Nucleation of superconductivity in a film in a reversing magnetic field

The linearized Ginzburg–Landau operator H = −∂²/∂x² + (−i∂/∂y − A(x))² + V(x) acts in the continuum strip, with ∂ψ/∂x = 0 at x = 0 and ∂ψ/∂x = 0 at x = 3. The field B = A′ is 0.5 for 0 < x < 1.5, −2 for 1.5 < x < 2 and −0.5 for 2 < x < 3, and A(0) = 0. V is 0.5 for 1.5 < x < 2 and −0.5 for 2 < x < 3, and otherwise 0. Enclose E, the bottom of the spectrum.

Bounds are rounded outwards (lower ones down, upper ones up), and the least values of G and the parabolas' minima are rounded down. Gaps come from the printed numbers.

Here A = ½x, −2x + 3.75 and −½x + 0.75 in turn. For ψ = e^(iky)f(x), the potential for f is (A − k)² + V, with lowest level E(k).

From above, take f = 1 on 0 < x < 3. It has ∫f′² = 0.
x | ∫f² | ∫Af² | ∫A²f²
0 to 1.5 | 3/2 | 9/16 | 9/32
1.5 to 2 | 1/2 | 1/8 | 7/96
2 to 3 | 1 | −1/2 | 13/48
The best k is ⟨A⟩ ≈ 0.0625, with energy 0 + 0.2083 − 0.0039 − 0.0833 (the last from V), so E ≤ 0.122.

At k = −0.1, for any continuous F, expanding ∫(f′ + Ff)² ≥ 0 bounds E(k) by the least of G = F′ − F² + (A + 0.1)² + V.
x | F | G | least
0 to 0.25 | 0 | 0.01 + 0.1x + 0.25x² | 0.010
0.25 to 0.5 | 0.01 − 0.04x | −0.0301 + 0.1008x + 0.2484x² | 0.010
0.5 to 0.75 | 0.05 − 0.12x | −0.1125 + 0.112x + 0.2356x² | 0.002
0.75 to 1 | 0.11 − 0.2x | −0.2021 + 0.144x + 0.21x² | 0.024
1 to 1.25 | 0.27 − 0.36x | −0.4229 + 0.2944x + 0.1204x² | −0.009
1.25 to 1.5 | 0.42 − 0.48x | −0.6464 + 0.5032x + 0.0196x² | 0.013
1.5 to 1.75 | 0.36 − 0.44x | 14.7529 − 15.0832x + 3.8064x² | 0.014
1.75 to 2 | 0.08 − 0.28x | 15.0361 − 15.3552x + 3.9216x² | 0.005
2 to 2.25 | −1.92 + 0.72x | −2.7439 + 1.9148x − 0.2684x² | 0.012
2.25 to 2.5 | −1.47 + 0.52x | −1.4184 + 0.6788x − 0.0204x² | 0.005
2.5 to 2.75 | −1.07 + 0.36x | −0.5624 − 0.0796x + 0.1204x² | −0.009
2.75 to 3 | −0.74 + 0.24x | −0.0851 − 0.4948x + 0.1924x² | 0.009
The boundary terms have the right sign, as F(0) = 0 ≥ 0 and F(3) = −0.02 ≤ 0, so E(−0.1) ≥ −0.009, against an uncertified estimate of 0.099.

A ranges from −0.75 to 0.75, and beyond those k the potential only rises. In between, E(k) − k² is a minimum of functions linear in k, so it's concave and lies above its chords. Fine step potentials bound E(k) at each node:
k | E(k) ≥ | parabola below E back to the last node (rounded) | its minimum
−0.75 | 0.327 | – | –
−0.2 | 0.104 | k² + 0.5445k + 0.1729 | 0.098 at −0.27
−0.09 | 0.099 | k² + 0.2445k + 0.1129 | 0.097 at −0.12
0 | 0.102 | k² + 0.1233k + 0.1020 | 0.098 at −0.062
0.2 | 0.134 | k² − 0.0400k + 0.1020 | 0.101 at 0.02
0.75 | 0.474 | k² − 0.3318k + 0.1604 | 0.134 at 0.2
The weakest stretch, −0.2 to −0.09, gives E ≥ 0.097.

Finite elements at k = −0.085 give E ≤ 0.099103. Adding nodes where the bound is weakest, with each E(k) bounded to five places:
nodes | weakest k | lower | gap/max abs(B) | seconds
2 | −0.05 | −0.17 | 0.13 | 0.07
4 | 0.13 | 0.086 | 0.0066 | 0.1
7 | −0.06 | 0.09827 | 4.2e-4 | 0.2
9 | −0.10 | 0.099027 | 3.8e-5 | 0.2
With 9 nodes, the parabolas stay above the unrounded upper bound outside [−0.12, −0.06], so any minimizing k lies there.

At k = −0.085, ⟨x⟩ ≈ 1.78, ⟨(A − k)²⟩ ≈ 0.220 and E″ ≈ 0.84, and the regions hold 0.35323, 0.15533 and 0.49144 of the state (uncertified).